# A lower bound for every wave function made of electron pairs in fixed orbitals: the valence electrons of H₂ beside beryllium dihydride, 4.25 Å apart

H₂ beside beryllium dihydride, stacked in parallel 4.25 Å apart (atoms 1 to 2 are the first one's). It lies in the yz plane. Bond lengths in Å: H1–H2 0.78; Be–H4, Be–H5 1.28. We keep 6 electrons in 8 localized RHF/cc-pVDZ orbitals, and freeze the other 2. Filled in the mean field: 1 = σ(H1–H2), 2 = σ(Be–H4), 3 = σ(Be–H5). Empty: 4 = px(Be), 5 = pz(Be), 6 = σ*(H1–H2), 7 = σ*(Be–H4), 8 = σ*(Be–H5). Only h_pp and the Coulomb and exchange integrals are kept, as no others matter below.

H = Σ h_pq E_pq + ½ Σ (pq|rs) (E_pq E_rs − δ_qr E_ps), where E_pq = a†_p↑ a_q↑ + a†_p↓ a_q↓. It is defined by these rounded integrals, in millihartree, with h_pq = h_qp and (pq|rs) = (qp|rs) = (rs|pq). Any others are zero.
h11 = −1715, h22 = −1780, h33 = −1780, h44 = −1380, h55 = −1400, h66 = −1037, h77 = −1055, h88 = −1055
(11|11) = 646, (11|22) = 121, (11|33) = 121, (11|44) = 121, (11|55) = 131, (11|66) = 615, (11|77) = 122, (11|88) = 122, (22|22) = 575, (22|33) = 243, (22|44) = 329, (22|55) = 329, (22|66) = 120, (22|77) = 532, (22|88) = 262, (33|33) = 575, (33|44) = 329, (33|55) = 329, (33|66) = 120, (33|77) = 262, (33|88) = 532, (44|44) = 365, (44|55) = 327, (44|66) = 120, (44|77) = 328, (44|88) = 328, (55|55) = 366, (55|66) = 129, (55|77) = 329, (55|88) = 329, (66|66) = 631, (66|77) = 121, (66|88) = 121, (77|77) = 530, (77|88) = 275, (88|88) = 530
(16|16) = 158, (23|23) = 2, (24|24) = 28, (25|25) = 28, (27|27) = 123, (28|28) = 6, (34|34) = 28, (35|35) = 28, (37|37) = 6, (38|38) = 123, (45|45) = 19, (47|47) = 29, (48|48) = 29, (57|57) = 29, (58|58) = 29, (78|78) = 5

Proved bounds are rounded outwards, the gaps between them come from the printed numbers, and a number after “at most” is rounded up. Means, estimates and other approximate numbers below are rounded one at a time, so a list of them can miss its exact total in the last digit, and one that shows as zero may just be small.

Let E be the lowest energy of 6 electrons among states in which each of these orbitals is either empty or doubly occupied (seniority zero). They include perfect pairing, the antisymmetrized geminal power and pair coupled cluster in these orbitals, so a lower bound on E limits the expectation value of H in any of those wave functions.

## Pairs as hard-core bosons

Let b_p = a_p↓ a_p↑ and N_p = b_p†b_p, which is 0 or 1. The b of different orbitals commute, and b_p b_p† = 1 − N_p. On these states
H = Σ_p (2 h_pp + (pp|pp)) N_p + Σ_{p<q} (4 (pp|qq) − 2 K_pq) N_p N_q + Σ_{p<q} K_pq (b_p†b_q + b_q†b_p),
with K_pq = (pq|pq). Count departures from the mean-field state Φ by x_i = 1 − N_i for its filled orbitals and x_a = N_a for its empty ones. Then the first two sums are
D = −6818 + 1816 x1 + 1533 x2 + 1533 x3 + 609 x4 + 610 x5 + 1661 x6 + 1826 x7 + 1826 x8 + 484 x1x2 + 484 x1x3 − 484 x1x4 − 524 x1x5 − 2144 x1x6 − 488 x1x7 − 488 x1x8 + 968 x2x3 − 1260 x2x4 − 1260 x2x5 − 480 x2x6 − 1882 x2x7 − 1036 x2x8 − 1260 x3x4 − 1260 x3x5 − 480 x3x6 − 1036 x3x7 − 1882 x3x8 + 1270 x4x5 + 480 x4x6 + 1254 x4x7 + 1254 x4x8 + 516 x5x6 + 1258 x5x7 + 1258 x5x8 + 484 x6x7 + 484 x6x8 + 1090 x7x8

## A trial state

Moving a pair from i to a raises D by some Δ. If that were the only excitation, it would have the amplitude −t, with t = K/(Δ/2 + √(Δ²/4 + K²)), and would lower the energy by K t. These are the main ones.

| i → a | K | Δ | t | K t |
| --- | --- | --- | --- | --- |
| 1 → 6 | 158 | 1333 | 0.117 | 18.5 |
| 2 → 4 | 28 | 882 | 0.032 | 0.9 |
| 2 → 5 | 28 | 883 | 0.032 | 0.9 |
| 2 → 7 | 123 | 1477 | 0.083 | 10.2 |
| 2 → 8 | 6 | 2323 | 0.003 | 0.0 |
| 3 → 4 | 28 | 882 | 0.032 | 0.9 |
| 3 → 5 | 28 | 883 | 0.032 | 0.9 |
| 3 → 7 | 6 | 2323 | 0.003 | 0.0 |
| 3 → 8 | 123 | 1477 | 0.083 | 10.2 |

Tuning the amplitudes numerically for the lowest energy gives
ψ = exp(−0.12 b6†b1 − 0.03 b4†b2 − 0.03 b5†b2 − 0.08 b7†b2 − 0.03 b4†b3 − 0.03 b5†b3 − 0.08 b8†b3) Φ.
Summing exactly over its 26 configurations gives ⟨x⟩ ≈ (0.014, 0.008, 0.008, 0.002, 0.002, 0.014, 0.006, 0.006). D has the mean −6777.17 and the hops −82.46, both rounded up, so E ≤ −6859.6.

## A nearly linear bound on D

The squares will need a positive multiple of each x, so first get rid of most of D's products. They are large, but they are nearly those of the square of the total charge. With y_i = −x_i and y_a = x_a, the sum Σ y is zero, so we may subtract (Σ λ_p y_p)(Σ y). That takes λ_p + λ_q from the coefficient of each y_p y_q, and λ_p from that of x_p, as x² = x. If every y_p y_q had the same coefficient, taking each λ to be half of it would remove them all. In general we tune the λ numerically for the best final bound, together with the bounds on the products that remain. That tuning allows the square of any combination of the b, or of the b†, and not only the simpler squares in the next section. Tuning the λ, with general squares and nothing rounded, reaches a lower bound of about −6861.2 (computed, not proved). With
λ = (−32, 516, 516, 627, 643, −36, 520, 520),
D = −6818 + 1848 x1 + 1017 x2 + 1017 x3 − 18 x4 − 33 x5 + 1697 x6 + 1306 x7 + 1306 x8 + 111 x1x4 + 87 x1x5 − 2212 x1x6 − 64 x2x3 − 117 x2x4 − 101 x2x5 − 846 x2x7 − 117 x3x4 − 101 x3x5 − 846 x3x8 − 111 x4x6 + 107 x4x7 + 107 x4x8 − 91 x5x6 + 95 x5x7 + 95 x5x8 + 50 x7x8
Drop the positive products. Bound each negative one by its own x, using x_p (1 − x_q) ≥ 0:
−2212 x1x6 ≥ −553 x1 − 1659 x6, −64 x2x3 ≥ −32 x2 − 32 x3, −117 x2x4 ≥ −117 x4, −101 x2x5 ≥ −101 x5, −846 x2x7 ≥ −846 x7, −117 x3x4 ≥ −117 x4, −101 x3x5 ≥ −101 x5, −846 x3x8 ≥ −846 x8, −111 x4x6 ≥ −111 x4, −91 x5x6 ≥ −91 x5
That leaves
D ≥ −6818 + 1295 x1 + 985 x2 + 985 x3 − 363 x4 − 326 x5 + 38 x6 + 460 x7 + 460 x8

## Squares that vanish to first order

To first order in its amplitudes, a state like ψ is annihilated by B_i = b_i† + Σ_a t_ia b_a† and by B_a = b_a + Σ_i t_ia b_i. Subtract Σ z_p B_p†B_p from H. That removes the hop between i and a exactly if t_ia = K_ia/(z_i + z_a). The squares of the B also contain z_p x_p + r_p (1 − x_p), where r_p = Σ_q z_q t_pq², which we round up, and the r are what lowers the bound. A hop c between two filled or two empty orbitals becomes a square when |c| (x_p + x_q) is added, so that is taken from the x too. The z should be as large as all this allows. Subtracting μ Σ y trades the filled orbitals' coefficients against the empty ones'. The numerically tuned value μ = −715 leaves room for
z = (590, 279, 279, 279, 316, 760, 1116, 1116)
B1 = b1† + (158/1350) b6†
B2 = b2† + (28/558) b4† + (28/595) b5† + (123/1395) b7† + (6/1395) b8†
B3 = b3† + (28/558) b4† + (28/595) b5† + (6/1395) b7† + (123/1395) b8†
B4 = b4 + (28/558) b2 + (28/558) b3
B5 = b5 + (28/595) b2 + (28/595) b3
B6 = b6 + (158/1350) b1
B7 = b7 + (123/1395) b2 + (6/1395) b3
B8 = b8 + (6/1395) b2 + (123/1395) b3

The squares' cross terms also change the hops between two filled or two empty orbitals, to c = K_pq − Σ_s z_s t_ps t_qs. The table below adds up their unrounded sizes for each orbital, and rounds up. The c are about
0.0 for 1–2, 0.0 for 1–3, −0.2 for 2–3, 17.7 for 4–5, 0.0 for 4–6, 27.7 for 4–7, 27.7 for 4–8, 0.0 for 5–6, 27.8 for 5–7, 27.8 for 5–8, 0.0 for 6–7, 0.0 for 6–8, 4.8 for 7–8

| orbital | coefficient of x, with μ | z | r | sizes of its leftover hops | what is left |
| --- | --- | --- | --- | --- | --- |
| 1 | 580 | 590 | 10.42 | 0 | 0.42 |
| 2 | 270 | 279 | 10.1 | 0.3 | 0.8 |
| 3 | 270 | 279 | 10.1 | 0.3 | 0.8 |
| 4 | 352 | 279 | 1.41 | 73.1 | 1.31 |
| 5 | 389 | 316 | 1.24 | 73.3 | 0.94 |
| 6 | 753 | 760 | 8.09 | 0 | 1.09 |
| 7 | 1175 | 1116 | 2.18 | 60.3 | 0.88 |
| 8 | 1175 | 1116 | 2.18 | 60.3 | 0.88 |

No leftover is negative. Hence E ≥ −6818 − 10.42 − 10.1 − 10.1 − 1.41 − 1.24 − 8.09 − 2.18 − 2.18 = −6863.72.

The lower bound is at most 4.2 below the upper bound. Evaluating each nonnegative part in ψ shows where that slack lies.

| part | slack |
| --- | --- |
| the squares for the filled orbitals | 0.5 |
| the squares for the empty orbitals | 0.6 |
| the squares for the leftover hops | 1.6 |
| the products that were dropped or bounded | 1.3 |
| the leftover terms in x, and rounding | 0.1 |
| rounding of the total and of the rows above | 0.1 |

## Putting the other hops to work

A hop K between two filled or two empty orbitals was paid for by the plain square of b_p + b_q or its adjoint, which doesn't vanish on ψ. Use the square of B_p + B_q instead. It pays for part of the main hops as well, and should win back up to about K Σ_s (t_ps + t_qs)².

| hop | K | estimated gain |
| --- | --- | --- |
| 2–3 | 2 | 0.1 |
| 4–5 | 19 | 0.4 |
| 4–7 | 29 | 0.6 |
| 4–8 | 29 | 0.6 |
| 5–7 | 29 | 0.6 |
| 5–8 | 29 | 0.6 |
| 7–8 | 5 | 0.1 |

Do this for 2–3, 4–5, 4–7, 4–8, 5–7, 5–8 and 7–8. So subtract Σ Z_pq B_p†B_q, where the matrix Z has z on its diagonal and these K off it, and is positive definite. The amplitudes must now solve Σ_j Z_ij t_ja + Σ_b t_ib Z_ba = K_ia, and r_p = Σ t_pq Z_qs t_sp. With μ = −678, take
z = (626, 314, 314, 312, 349, 724, 1137, 1137)
B1 = b1† + 0.117 b6†
B2 = b2† + 0.0395 b4† + 0.0373 b5† + 0.0832 b7† + 0.0022 b8†
B3 = b3† + 0.0395 b4† + 0.0373 b5† + 0.0022 b7† + 0.0832 b8†
B4 = b4 + 0.0395 b2 + 0.0395 b3
B5 = b5 + 0.0373 b2 + 0.0373 b3
B6 = b6 + 0.117 b1
B7 = b7 + 0.0832 b2 + 0.0022 b3
B8 = b8 + 0.0022 b2 + 0.0832 b3

The squares' cross terms also change the hops between two filled or two empty orbitals, to c = K_pq − Z_pq − Σ t_ps Z_su t_uq. The table below adds up their unrounded sizes for each orbital, and rounds up. The c are about
0.0 for 1–2, 0.0 for 1–3, −1.9 for 2–3, −0.9 for 4–5, 0.0 for 4–6, −1.1 for 4–7, −1.1 for 4–8, 0.0 for 5–6, −1.0 for 5–7, −1.0 for 5–8, 0.0 for 6–7, 0.0 for 6–8, −0.1 for 7–8

| orbital | coefficient of x, with μ | z | r | sizes of its leftover hops | what is left |
| --- | --- | --- | --- | --- | --- |
| 1 | 617 | 626 | 9.92 | 0 | 0.92 |
| 2 | 307 | 314 | 9.29 | 1.9 | 0.39 |
| 3 | 307 | 314 | 9.29 | 1.9 | 0.39 |
| 4 | 315 | 312 | 0.99 | 3.1 | 0.89 |
| 5 | 352 | 349 | 0.88 | 3 | 0.88 |
| 6 | 716 | 724 | 8.57 | 0 | 0.57 |
| 7 | 1138 | 1137 | 2.18 | 2.3 | 0.88 |
| 8 | 1138 | 1137 | 2.18 | 2.3 | 0.88 |

No leftover is negative. Rounding the amplitudes leaves hops between filled and empty orbitals whose sizes add up to at most 0.21. Hence E ≥ −6818 − 9.92 − 9.29 − 9.29 − 0.99 − 0.88 − 8.57 − 2.18 − 2.18 − 0.21 = −6861.51.

The lower bound is at most 2.0 below the upper bound. Evaluating each nonnegative part in ψ shows where that slack lies.

| part | slack |
| --- | --- |
| the squares for the filled orbitals | 0.1 |
| the squares for the empty orbitals | 0.2 |
| the squares for the leftover hops | 0.0 |
| the products that were dropped or bounded | 1.3 |
| the leftover terms in x, and rounding | 0.3 |
| rounding of the total and of the rows above | 0.1 |

## Testing a natural-orbital functional

Piris's functional PNOF7 prescribes the means of x_p x_q and b_p†b_q directly, without a wave function. Pair the orbitals as 1–6, 2–7 and 3–8, and let φ_p = √(⟨x_p⟩(1 − ⟨x_p⟩)). The two orbitals of a pair are excited together, with ⟨b_i†b_a⟩ = −φ_i. Orbitals of different pairs are excited independently, and yet have ⟨b_p†b_q⟩ = −φ_p φ_q. With ⟨x⟩ = 0.013, 0.007 and 0.007 for the pairs, which is near its minimum, and 0 for any other orbital, its energy is about −6857.1. That is above the proved bound, so this test doesn't rule these means out.

## Result

So, rounding outwards, −6861.6 ≤ E ≤ −6859.6 is proved for this Hamiltonian. The window is 2.0 millihartree wide, against the 41.6 by which the upper bound lies below the mean-field determinant. Diagonalizing in floating point gives E ≈ −6859.7, which isn't part of the proof.

# The same method for the valence electrons of H₂ beside beryllium dihydride, 2.55 Å apart

H₂ beside beryllium dihydride, stacked in parallel 2.55 Å apart (atoms 1 to 2 are the first one's). It lies in the yz plane. Bond lengths in Å: H1–H2 0.78; Be–H4, Be–H5 1.28. We keep 6 electrons in 8 localized RHF/cc-pVDZ orbitals, and freeze the other 2. Filled in the mean field: 1 = σ(H1–H2), 2 = σ(Be–H4), 3 = σ(Be–H5). Empty: 4 = px(Be), 5 = pz(Be), 6 = σ*(H1–H2), 7 = σ*(Be–H4), 8 = σ*(Be–H5). Only h_pp and the Coulomb and exchange integrals are kept, as no others matter below.

H = Σ h_pq E_pq + ½ Σ (pq|rs) (E_pq E_rs − δ_qr E_ps), where E_pq = a†_p↑ a_q↑ + a†_p↓ a_q↓. It is defined by these rounded integrals, in millihartree, with h_pq = h_qp and (pq|rs) = (qp|rs) = (rs|pq). Any others are zero.
h11 = −2014, h22 = −1918, h33 = −1918, h44 = −1519, h55 = −1568, h66 = −1318, h77 = −1192, h88 = −1192
(11|11) = 647, (11|22) = 192, (11|33) = 192, (11|44) = 192, (11|55) = 226, (11|66) = 617, (11|77) = 195, (11|88) = 195, (22|22) = 576, (22|33) = 243, (22|44) = 329, (22|55) = 333, (22|66) = 188, (22|77) = 534, (22|88) = 262, (33|33) = 576, (33|44) = 329, (33|55) = 333, (33|66) = 188, (33|77) = 262, (33|88) = 534, (44|44) = 365, (44|55) = 332, (44|66) = 187, (44|77) = 330, (44|88) = 330, (55|55) = 374, (55|66) = 219, (55|77) = 334, (55|88) = 334, (66|66) = 635, (66|77) = 191, (66|88) = 191, (77|77) = 533, (77|88) = 277, (88|88) = 533
(12|12) = 1, (13|13) = 1, (14|14) = 1, (15|15) = 13, (16|16) = 158, (17|17) = 2, (18|18) = 2, (23|23) = 2, (24|24) = 28, (25|25) = 29, (26|26) = 1, (27|27) = 124, (28|28) = 5, (34|34) = 28, (35|35) = 29, (36|36) = 1, (37|37) = 5, (38|38) = 124, (45|45) = 20, (47|47) = 30, (48|48) = 30, (56|56) = 5, (57|57) = 30, (58|58) = 30, (67|67) = 1, (68|68) = 1, (78|78) = 5

Let E be the lowest energy of 6 electrons among states in which each of these orbitals is either empty or doubly occupied (seniority zero).

## Pairs as hard-core bosons

On these states
H = Σ_p (2 h_pp + (pp|pp)) N_p + Σ_{p<q} (4 (pp|qq) − 2 K_pq) N_p N_q + Σ_{p<q} K_pq (b_p†b_q + b_q†b_p),
with K_pq = (pq|pq). Count departures from the mean-field state Φ by x_i = 1 − N_i for its filled orbitals and x_a = N_a for its empty ones. Then the first two sums are
D = −7401 + 1849 x1 + 1526 x2 + 1526 x3 + 613 x4 + 664 x5 + 1651 x6 + 1851 x7 + 1851 x8 + 766 x1x2 + 766 x1x3 − 766 x1x4 − 878 x1x5 − 2152 x1x6 − 776 x1x7 − 776 x1x8 + 968 x2x3 − 1260 x2x4 − 1274 x2x5 − 750 x2x6 − 1888 x2x7 − 1038 x2x8 − 1260 x3x4 − 1274 x3x5 − 750 x3x6 − 1038 x3x7 − 1888 x3x8 + 1288 x4x5 + 748 x4x6 + 1260 x4x7 + 1260 x4x8 + 866 x5x6 + 1276 x5x7 + 1276 x5x8 + 762 x6x7 + 762 x6x8 + 1098 x7x8

## A trial state

Of the 15 excitations with a nonzero K, we keep only the ten with the largest t.

| i → a | K | Δ | t | K t |
| --- | --- | --- | --- | --- |
| 1 → 5 | 13 | 1635 | 0.008 | 0.1 |
| 1 → 6 | 158 | 1348 | 0.116 | 18.3 |
| 2 → 4 | 28 | 879 | 0.032 | 0.9 |
| 2 → 5 | 29 | 916 | 0.032 | 0.9 |
| 2 → 7 | 124 | 1489 | 0.083 | 10.3 |
| 2 → 8 | 5 | 2339 | 0.002 | 0.0 |
| 3 → 4 | 28 | 879 | 0.032 | 0.9 |
| 3 → 5 | 29 | 916 | 0.032 | 0.9 |
| 3 → 7 | 5 | 2339 | 0.002 | 0.0 |
| 3 → 8 | 124 | 1489 | 0.083 | 10.3 |

Tuning the amplitudes numerically for the lowest energy gives
ψ = exp(−0.01 b5†b1 − 0.12 b6†b1 − 0.03 b4†b2 − 0.03 b5†b2 − 0.08 b7†b2 − 0.03 b4†b3 − 0.03 b5†b3 − 0.08 b8†b3) Φ.
Summing exactly over its 34 configurations gives ⟨x⟩ ≈ (0.014, 0.008, 0.008, 0.002, 0.002, 0.014, 0.006, 0.006). D has the mean −7359.59 and the hops −83.11, both rounded up, so E ≤ −7442.7.

## A nearly linear bound on D

With y_i = −x_i and y_a = x_a, the sum Σ y is zero, so we may subtract (Σ λ_p y_p)(Σ y). Tuning the λ, with general squares and nothing rounded, reaches a lower bound of about −7444.1 (computed, not proved). With
λ = (253, 513, 513, 537, 751, 237, 525, 525),
D = −7401 + 1596 x1 + 1013 x2 + 1013 x3 + 76 x4 − 87 x5 + 1414 x6 + 1326 x7 + 1326 x8 + 24 x1x4 + 126 x1x5 − 1662 x1x6 + 2 x1x7 + 2 x1x8 − 58 x2x3 − 210 x2x4 − 10 x2x5 − 850 x2x7 − 210 x3x4 − 10 x3x5 − 850 x3x8 − 26 x4x6 + 198 x4x7 + 198 x4x8 − 122 x5x6 + 48 x7x8
Keep each positive product k_ia x_i x_a whose filled and empty orbitals are joined by a hop, and drop the other positive products. Bound each negative one by its own x, using x_p (1 − x_q) ≥ 0:
−1662 x1x6 ≥ −1662 x6, −58 x2x3 ≥ −29 x2 − 29 x3, −210 x2x4 ≥ −210 x4, −10 x2x5 ≥ −10 x5, −850 x2x7 ≥ −850 x7, −210 x3x4 ≥ −210 x4, −10 x3x5 ≥ −10 x5, −850 x3x8 ≥ −850 x8, −26 x4x6 ≥ −26 x4, −122 x5x6 ≥ −122 x5
That leaves
D ≥ −7401 + 1596 x1 + 984 x2 + 984 x3 − 370 x4 − 229 x5 − 248 x6 + 476 x7 + 476 x8 + 24 x1x4 + 126 x1x5 + 2 x1x7 + 2 x1x8

## Squares that vanish to first order

Subtract Σ z_p B_p†B_p from H. Subtract the square of b_i†b_a + t_ia too, with the weight k_ia, which uses up a kept product and costs k_ia t_ia². That removes the hop between i and a exactly if t_ia = K_ia/(z_i + z_a + k_ia). The numerically tuned value μ = −719 leaves room for
z = (881, 274, 274, 273, 409, 476, 1133, 1133)
B1 = b1† + (1/1178) b4† + (13/1416) b5† + (158/1357) b6† + (2/2016) b7† + (2/2016) b8†
B2 = b2† + (28/547) b4† + (29/683) b5† + (1/750) b6† + (124/1407) b7† + (5/1407) b8†
B3 = b3† + (28/547) b4† + (29/683) b5† + (1/750) b6† + (5/1407) b7† + (124/1407) b8†
B4 = b4 + (1/1178) b1 + (28/547) b2 + (28/547) b3
B5 = b5 + (13/1416) b1 + (29/683) b2 + (29/683) b3
B6 = b6 + (158/1357) b1 + (1/750) b2 + (1/750) b3
B7 = b7 + (2/2016) b1 + (124/1407) b2 + (5/1407) b3
B8 = b8 + (2/2016) b1 + (5/1407) b2 + (124/1407) b3

The squares' cross terms also change the hops between two filled or two empty orbitals, to c = K_pq − Σ_s z_s t_ps t_qs. The table below adds up their unrounded sizes for each orbital, and rounds up. The c are about
0.7 for 1–2, 0.7 for 1–3, −0.2 for 2–3, 18.8 for 4–5, −0.1 for 4–6, 28.7 for 4–7, 28.7 for 4–8, 4.0 for 5–6, 28.9 for 5–7, 28.9 for 5–8, 0.9 for 6–7, 0.9 for 6–8, 4.8 for 7–8

| orbital | coefficient of x, with μ | z | r | sizes of its leftover hops | what is left |
| --- | --- | --- | --- | --- | --- |
| 1 | 877 | 881 | 6.49 | 1.4 | 1.09 |
| 2 | 265 | 274 | 10.27 | 0.9 | 0.37 |
| 3 | 265 | 274 | 10.27 | 0.9 | 0.37 |
| 4 | 349 | 273 | 1.44 | 76.4 | 1.04 |
| 5 | 490 | 409 | 1.07 | 80.7 | 1.37 |
| 6 | 471 | 476 | 11.95 | 5.9 | 1.05 |
| 7 | 1195 | 1133 | 2.14 | 63.4 | 0.74 |
| 8 | 1195 | 1133 | 2.14 | 63.4 | 0.74 |

No leftover is negative. The terms k t² add up to at most 0.02. Hence E ≥ −7401 − 6.49 − 10.27 − 10.27 − 1.44 − 1.07 − 11.95 − 2.14 − 2.14 − 0.02 = −7446.79.

The lower bound is at most 4.1 below the upper bound.

| part | slack |
| --- | --- |
| the squares for the filled orbitals | 0.4 |
| the squares for the empty orbitals | 0.6 |
| the squares for the leftover hops | 1.8 |
| the squares of the b_i†b_a + t | 0.0 |
| the products that were dropped or bounded | 1.1 |
| the leftover terms in x, and rounding | 0.1 |
| rounding of the total and of the rows above | 0.1 |

## Putting the other hops to work

A hop K between two filled or two empty orbitals was paid for by the plain square of b_p + b_q or its adjoint, which doesn't vanish on ψ. Use the square of B_p + B_q instead.

| hop | K | estimated gain |
| --- | --- | --- |
| 1–2 | 1 | 0.0 |
| 1–3 | 1 | 0.0 |
| 2–3 | 2 | 0.1 |
| 4–5 | 20 | 0.4 |
| 4–7 | 30 | 0.7 |
| 4–8 | 30 | 0.7 |
| 5–6 | 5 | 0.1 |
| 5–7 | 30 | 0.6 |
| 5–8 | 30 | 0.6 |
| 6–7 | 1 | 0.0 |
| 6–8 | 1 | 0.0 |
| 7–8 | 5 | 0.1 |

Do this for 2–3, 4–5, 4–7, 4–8, 5–6, 5–7, 5–8 and 7–8, and skip any hop whose estimate is under 5% of the largest. So subtract Σ Z_pq B_p†B_q, where the matrix Z has z on its diagonal and these K off it, and is positive definite. The amplitudes must now solve Σ_j Z_ij t_ja + Σ_b t_ib Z_ba + k_ia t_ia = K_ia, and r_p = Σ t_pq Z_qs t_sp. With μ = −681, take
z = (919, 309, 309, 308, 448, 442, 1155, 1155)
B1 = b1† + 0.0006 b4† + 0.0083 b5† + 0.1161 b6† + 0.0008 b7† + 0.0008 b8†
B2 = b2† + 0.04 b4† + 0.0338 b5† + 0.0011 b6† + 0.0832 b7† + 0.0015 b8†
B3 = b3† + 0.04 b4† + 0.0338 b5† + 0.0011 b6† + 0.0015 b7† + 0.0832 b8†
B4 = b4 + 0.0006 b1 + 0.04 b2 + 0.04 b3
B5 = b5 + 0.0083 b1 + 0.0338 b2 + 0.0338 b3
B6 = b6 + 0.1161 b1 + 0.0011 b2 + 0.0011 b3
B7 = b7 + 0.0008 b1 + 0.0832 b2 + 0.0015 b3
B8 = b8 + 0.0008 b1 + 0.0015 b2 + 0.0832 b3

The squares' cross terms also change the hops between two filled or two empty orbitals, to c = K_pq − Z_pq − Σ t_ps Z_su t_uq. The table below adds up their unrounded sizes for each orbital, and rounds up. The c are about
0.7 for 1–2, 0.7 for 1–3, −1.8 for 2–3, −0.8 for 4–5, −0.1 for 4–6, −1.1 for 4–7, −1.1 for 4–8, −0.9 for 5–6, −0.9 for 5–7, −0.9 for 5–8, 0.9 for 6–7, 0.9 for 6–8, −0.1 for 7–8

| orbital | coefficient of x, with μ | z | r | sizes of its leftover hops | what is left |
| --- | --- | --- | --- | --- | --- |
| 1 | 915 | 919 | 6.01 | 1.4 | 0.61 |
| 2 | 303 | 309 | 9.44 | 2.5 | 0.94 |
| 3 | 303 | 309 | 9.44 | 2.5 | 0.94 |
| 4 | 311 | 308 | 1 | 3.1 | 0.9 |
| 5 | 452 | 448 | 0.78 | 3.6 | 1.18 |
| 6 | 433 | 442 | 12.39 | 2.8 | 0.59 |
| 7 | 1157 | 1155 | 2.15 | 3 | 1.15 |
| 8 | 1157 | 1155 | 2.15 | 3 | 1.15 |

No leftover is negative. Rounding the amplitudes leaves hops between filled and empty orbitals whose sizes add up to at most 0.39. The terms k t² add up to at most 0.01. Hence E ≥ −7401 − 6.01 − 9.44 − 9.44 − 1 − 0.78 − 12.39 − 2.15 − 2.15 − 0.39 − 0.01 = −7444.76.

The lower bound is at most 2.1 below the upper bound.

| part | slack |
| --- | --- |
| the squares for the filled orbitals | 0.1 |
| the squares for the empty orbitals | 0.1 |
| the squares for the leftover hops | 0.1 |
| the squares of the b_i†b_a + t | 0.0 |
| the products that were dropped or bounded | 1.1 |
| the leftover terms in x, and rounding | 0.5 |
| rounding of the total and of the rows above | 0.2 |

## Testing a natural-orbital functional

Piris's functional PNOF7 prescribes the means of x_p x_q and b_p†b_q directly, without a wave function. Pair the orbitals as 1–6, 2–7 and 3–8, and let φ_p = √(⟨x_p⟩(1 − ⟨x_p⟩)). With ⟨x⟩ = 0.013, 0.007 and 0.007 for the pairs, which is near its minimum, and 0 for any other orbital, its energy is about −7440.2. That is above the proved bound, so this test doesn't rule these means out.

## Result

So, rounding outwards, −7444.8 ≤ E ≤ −7442.7 is proved for this Hamiltonian. The window is 2.1 millihartree wide, against the 41.7 by which the upper bound lies below the mean-field determinant. Diagonalizing in floating point gives E ≈ −7442.8, which isn't part of the proof.

# The same method for the valence electrons of H₂ beside beryllium dihydride, 1.75 Å apart

H₂ beside beryllium dihydride, stacked in parallel 1.75 Å apart (atoms 1 to 2 are the first one's). It lies in the yz plane. Bond lengths in Å: H1–H2 0.78; Be–H4, Be–H5 1.28. We keep 6 electrons in 8 localized RHF/cc-pVDZ orbitals, and freeze the other 2. Filled in the mean field: 1 = σ(H1–H2), 2 = σ(Be–H4), 3 = σ(Be–H5). Empty: 4 = px(Be), 5 = pz(Be), 6 = σ*(H1–H2), 7 = σ*(Be–H4), 8 = σ*(Be–H5). Only h_pp and the Coulomb and exchange integrals are kept, as no others matter below.

H = Σ h_pq E_pq + ½ Σ (pq|rs) (E_pq E_rs − δ_qr E_ps), where E_pq = a†_p↑ a_q↑ + a†_p↓ a_q↓. It is defined by these rounded integrals, in millihartree, with h_pq = h_qp and (pq|rs) = (qp|rs) = (rs|pq). Any others are zero.
h11 = −2330, h22 = −2034, h33 = −2034, h44 = −1645, h55 = −1662, h66 = −1562, h77 = −1292, h88 = −1292
(11|11) = 657, (11|22) = 257, (11|33) = 257, (11|44) = 259, (11|55) = 331, (11|66) = 621, (11|77) = 259, (11|88) = 259, (22|22) = 576, (22|33) = 241, (22|44) = 327, (22|55) = 335, (22|66) = 251, (22|77) = 534, (22|88) = 262, (33|33) = 576, (33|44) = 327, (33|55) = 335, (33|66) = 251, (33|77) = 262, (33|88) = 534, (44|44) = 365, (44|55) = 336, (44|66) = 246, (44|77) = 333, (44|88) = 333, (55|55) = 382, (55|66) = 311, (55|77) = 339, (55|88) = 339, (66|66) = 639, (66|77) = 250, (66|88) = 250, (77|77) = 533, (77|88) = 280, (88|88) = 533
(12|12) = 4, (13|13) = 4, (14|14) = 4, (15|15) = 43, (16|16) = 156, (17|17) = 6, (18|18) = 6, (23|23) = 2, (24|24) = 27, (25|25) = 26, (26|26) = 7, (27|27) = 123, (28|28) = 5, (34|34) = 27, (35|35) = 26, (36|36) = 7, (37|37) = 5, (38|38) = 123, (45|45) = 21, (46|46) = 1, (47|47) = 33, (48|48) = 33, (56|56) = 17, (57|57) = 29, (58|58) = 29, (67|67) = 4, (68|68) = 4, (78|78) = 6

Let E be the lowest energy of 6 electrons among states in which each of these orbitals is either empty or doubly occupied (seniority zero).

## Pairs as hard-core bosons

On these states
H = Σ_p (2 h_pp + (pp|pp)) N_p + Σ_{p<q} (4 (pp|qq) − 2 K_pq) N_p N_q + Σ_{p<q} K_pq (b_p†b_q + b_q†b_p),
with K_pq = (pq|pq). Count departures from the mean-field state Φ by x_i = 1 − N_i for its filled orbitals and x_a = N_a for its empty ones. Then the first two sums are
D = −7987 + 1963 x1 + 1512 x2 + 1512 x3 + 611 x4 + 872 x5 + 1667 x6 + 1901 x7 + 1901 x8 + 1020 x1x2 + 1020 x1x3 − 1028 x1x4 − 1238 x1x5 − 2172 x1x6 − 1024 x1x7 − 1024 x1x8 + 960 x2x3 − 1254 x2x4 − 1288 x2x5 − 990 x2x6 − 1890 x2x7 − 1038 x2x8 − 1254 x3x4 − 1288 x3x5 − 990 x3x6 − 1038 x3x7 − 1890 x3x8 + 1302 x4x5 + 982 x4x6 + 1266 x4x7 + 1266 x4x8 + 1210 x5x6 + 1298 x5x7 + 1298 x5x8 + 992 x6x7 + 992 x6x8 + 1108 x7x8

## A trial state

Of the 15 excitations with a nonzero K, we keep only the ten with the largest t.

| i → a | K | Δ | t | K t |
| --- | --- | --- | --- | --- |
| 1 → 5 | 43 | 1597 | 0.027 | 1.2 |
| 1 → 6 | 156 | 1458 | 0.106 | 16.5 |
| 2 → 4 | 27 | 869 | 0.031 | 0.8 |
| 2 → 5 | 26 | 1096 | 0.024 | 0.6 |
| 2 → 6 | 7 | 2189 | 0.003 | 0.0 |
| 2 → 7 | 123 | 1523 | 0.0802 | 9.9 |
| 3 → 4 | 27 | 869 | 0.031 | 0.8 |
| 3 → 5 | 26 | 1096 | 0.024 | 0.6 |
| 3 → 6 | 7 | 2189 | 0.003 | 0.0 |
| 3 → 8 | 123 | 1523 | 0.0802 | 9.9 |

Tuning the amplitudes numerically for the lowest energy gives
ψ = exp(−0.03 b5†b1 − 0.11 b6†b1 − 0.03 b4†b2 − 0.02 b5†b2 − 0.08 b7†b2 − 0.03 b4†b3 − 0.02 b5†b3 − 0.08 b8†b3) Φ.
Summing exactly over its 34 configurations gives ⟨x⟩ ≈ (0.013, 0.008, 0.008, 0.002, 0.002, 0.012, 0.006, 0.006). D has the mean −7946.4 and the hops −80.0, both rounded up, so E ≤ −8026.4.

## A nearly linear bound on D

With y_i = −x_i and y_a = x_a, the sum Σ y is zero, so we may subtract (Σ λ_p y_p)(Σ y). Tuning the λ, with general squares and nothing rounded, reaches a lower bound of about −8027.9 (computed, not proved). With
λ = (503, 517, 517, 531, 771, 471, 521, 521),
D = −7987 + 1460 x1 + 995 x2 + 995 x3 + 80 x4 + 101 x5 + 1196 x6 + 1380 x7 + 1380 x8 + 6 x1x4 + 36 x1x5 − 1198 x1x6 − 74 x2x3 − 206 x2x4 − 2 x2x6 − 852 x2x7 − 206 x3x4 − 2 x3x6 − 852 x3x8 − 20 x4x6 + 214 x4x7 + 214 x4x8 − 32 x5x6 + 6 x5x7 + 6 x5x8 + 66 x7x8
Keep each positive product k_ia x_i x_a whose filled and empty orbitals are joined by a hop, and drop the other positive products. Bound each negative one by its own x, using x_p (1 − x_q) ≥ 0:
−1198 x1x6 ≥ −1198 x6, −74 x2x3 ≥ −37 x2 − 37 x3, −206 x2x4 ≥ −206 x4, −2 x2x6 ≥ −2 x2, −852 x2x7 ≥ −852 x7, −206 x3x4 ≥ −206 x4, −2 x3x6 ≥ −2 x3, −852 x3x8 ≥ −852 x8, −20 x4x6 ≥ −20 x4, −32 x5x6 ≥ −32 x5
That leaves
D ≥ −7987 + 1460 x1 + 956 x2 + 956 x3 − 352 x4 + 69 x5 − 2 x6 + 528 x7 + 528 x8 + 6 x1x4 + 36 x1x5

## Squares that vanish to first order

Subtract Σ z_p B_p†B_p from H. Subtract the square of b_i†b_a + t_ia too, with the weight k_ia, which uses up a kept product and costs k_ia t_ia². That removes the hop between i and a exactly if t_ia = K_ia/(z_i + z_a + k_ia). The numerically tuned value μ = −699 leaves room for
z = (764, 263, 263, 263, 677, 683, 1159, 1159)
B1 = b1† + (4/1033) b4† + (43/1477) b5† + (156/1447) b6† + (6/1923) b7† + (6/1923) b8†
B2 = b2† + (27/526) b4† + (26/940) b5† + (7/946) b6† + (123/1422) b7† + (5/1422) b8†
B3 = b3† + (27/526) b4† + (26/940) b5† + (7/946) b6† + (5/1422) b7† + (123/1422) b8†
B4 = b4 + (4/1033) b1 + (27/526) b2 + (27/526) b3
B5 = b5 + (43/1477) b1 + (26/940) b2 + (26/940) b3
B6 = b6 + (156/1447) b1 + (7/946) b2 + (7/946) b3
B7 = b7 + (6/1923) b1 + (123/1422) b2 + (5/1422) b3
B8 = b8 + (6/1923) b1 + (5/1422) b2 + (123/1422) b3

The squares' cross terms also change the hops between two filled or two empty orbitals, to c = K_pq − Σ_s z_s t_ps t_qs. The table below adds up their unrounded sizes for each orbital, and rounds up. The c are about
2.5 for 1–2, 2.5 for 1–3, 0.0 for 2–3, 20.2 for 4–5, 0.5 for 4–6, 31.8 for 4–7, 31.8 for 4–8, 14.5 for 5–6, 28.3 for 5–7, 28.3 for 5–8, 3.6 for 6–7, 3.6 for 6–8, 5.8 for 7–8

| orbital | coefficient of x, with μ | z | r | sizes of its leftover hops | what is left |
| --- | --- | --- | --- | --- | --- |
| 1 | 761 | 764 | 8.54 | 5.1 | 0.44 |
| 2 | 257 | 263 | 9.94 | 2.6 | 1.34 |
| 3 | 257 | 263 | 9.94 | 2.6 | 1.34 |
| 4 | 347 | 263 | 1.4 | 84.2 | 1.2 |
| 5 | 768 | 677 | 1.05 | 91.3 | 0.75 |
| 6 | 697 | 683 | 8.91 | 22.2 | 0.71 |
| 7 | 1227 | 1159 | 1.98 | 69.5 | 0.48 |
| 8 | 1227 | 1159 | 1.98 | 69.5 | 0.48 |

No leftover is negative. The terms k t² add up to at most 0.04. Hence E ≥ −7987 − 8.54 − 9.94 − 9.94 − 1.4 − 1.05 − 8.91 − 1.98 − 1.98 − 0.04 = −8030.78.

The lower bound is at most 4.4 below the upper bound.

| part | slack |
| --- | --- |
| the squares for the filled orbitals | 0.4 |
| the squares for the empty orbitals | 0.6 |
| the squares for the leftover hops | 2.2 |
| the squares of the b_i†b_a + t | 0.0 |
| the products that were dropped or bounded | 1.1 |
| the leftover terms in x, and rounding | 0.1 |

## Putting the other hops to work

A hop K between two filled or two empty orbitals was paid for by the plain square of b_p + b_q or its adjoint, which doesn't vanish on ψ. Use the square of B_p + B_q instead.

| hop | K | estimated gain |
| --- | --- | --- |
| 1–2 | 4 | 0.1 |
| 1–3 | 4 | 0.1 |
| 2–3 | 2 | 0.1 |
| 4–5 | 21 | 0.3 |
| 4–6 | 1 | 0.0 |
| 4–7 | 33 | 0.7 |
| 4–8 | 33 | 0.7 |
| 5–6 | 17 | 0.4 |
| 5–7 | 29 | 0.4 |
| 5–8 | 29 | 0.4 |
| 6–7 | 4 | 0.1 |
| 6–8 | 4 | 0.1 |
| 7–8 | 6 | 0.1 |

Do this for 1–2, 1–3, 2–3, 4–5, 4–7, 4–8, 5–6, 5–7, 5–8, 6–7, 6–8 and 7–8, and skip any hop whose estimate is under 5% of the largest. So subtract Σ Z_pq B_p†B_q, where the matrix Z has z on its diagonal and these K off it, and is positive definite. The amplitudes must now solve Σ_j Z_ij t_ja + Σ_b t_ib Z_ba + k_ia t_ia = K_ia, and r_p = Σ t_pq Z_qs t_sp. With μ = −658, take
z = (807, 303, 303, 303, 723, 661, 1185, 1185)
B1 = b1† + 0.0027 b4† + 0.0261 b5† + 0.1059 b6† + 0.0022 b7† + 0.0022 b8†
B2 = b2† + 0.0391 b4† + 0.022 b5† + 0.0061 b6† + 0.0813 b7† + 0.0016 b8†
B3 = b3† + 0.0391 b4† + 0.022 b5† + 0.0061 b6† + 0.0016 b7† + 0.0813 b8†
B4 = b4 + 0.0027 b1 + 0.0391 b2 + 0.0391 b3
B5 = b5 + 0.0261 b1 + 0.022 b2 + 0.022 b3
B6 = b6 + 0.1059 b1 + 0.0061 b2 + 0.0061 b3
B7 = b7 + 0.0022 b1 + 0.0813 b2 + 0.0016 b3
B8 = b8 + 0.0022 b1 + 0.0016 b2 + 0.0813 b3

The squares' cross terms also change the hops between two filled or two empty orbitals, to c = K_pq − Z_pq − Σ t_ps Z_su t_uq. The table below adds up their unrounded sizes for each orbital, and rounds up. The c are about
−1.3 for 1–2, −1.3 for 1–3, −1.6 for 2–3, −0.6 for 4–5, 0.6 for 4–6, −1.0 for 4–7, −1.0 for 4–8, −2.3 for 5–6, −0.6 for 5–7, −0.6 for 5–8, −0.4 for 6–7, −0.4 for 6–8, −0.1 for 7–8

| orbital | coefficient of x, with μ | z | r | sizes of its leftover hops | what is left |
| --- | --- | --- | --- | --- | --- |
| 1 | 802 | 807 | 8.03 | 2.6 | 0.43 |
| 2 | 298 | 303 | 9.04 | 2.9 | 1.14 |
| 3 | 298 | 303 | 9.04 | 2.9 | 1.14 |
| 4 | 306 | 303 | 0.95 | 3.2 | 0.75 |
| 5 | 727 | 723 | 0.86 | 4.2 | 0.66 |
| 6 | 656 | 661 | 9.09 | 3.7 | 0.39 |
| 7 | 1186 | 1185 | 2.01 | 2.1 | 0.91 |
| 8 | 1186 | 1185 | 2.01 | 2.1 | 0.91 |

No leftover is negative. Rounding the amplitudes leaves hops between filled and empty orbitals whose sizes add up to at most 0.39. The terms k t² add up to at most 0.03. Hence E ≥ −7987 − 8.03 − 9.04 − 9.04 − 0.95 − 0.86 − 9.09 − 2.01 − 2.01 − 0.39 − 0.03 = −8028.45.

The lower bound is at most 2.1 below the upper bound.

| part | slack |
| --- | --- |
| the squares for the filled orbitals | 0.2 |
| the squares for the empty orbitals | 0.2 |
| the squares for the leftover hops | 0.1 |
| the squares of the b_i†b_a + t | 0.0 |
| the products that were dropped or bounded | 1.1 |
| the leftover terms in x, and rounding | 0.4 |
| rounding of the total and of the rows above | 0.1 |

## Testing a natural-orbital functional

Piris's functional PNOF7 prescribes the means of x_p x_q and b_p†b_q directly, without a wave function. Pair the orbitals as 1–6, 2–7 and 3–8, and let φ_p = √(⟨x_p⟩(1 − ⟨x_p⟩)). With ⟨x⟩ = 0.012, 0.007 and 0.007 for the pairs, which is near its minimum, and 0 for any other orbital, its energy is about −8024.2. That is above the proved bound, so this test doesn't rule these means out.

## Result

So, rounding outwards, −8028.5 ≤ E ≤ −8026.4 is proved for this Hamiltonian. The window is 2.1 millihartree wide, against the 39.4 by which the upper bound lies below the mean-field determinant. Diagonalizing in floating point gives E ≈ −8026.6, which isn't part of the proof.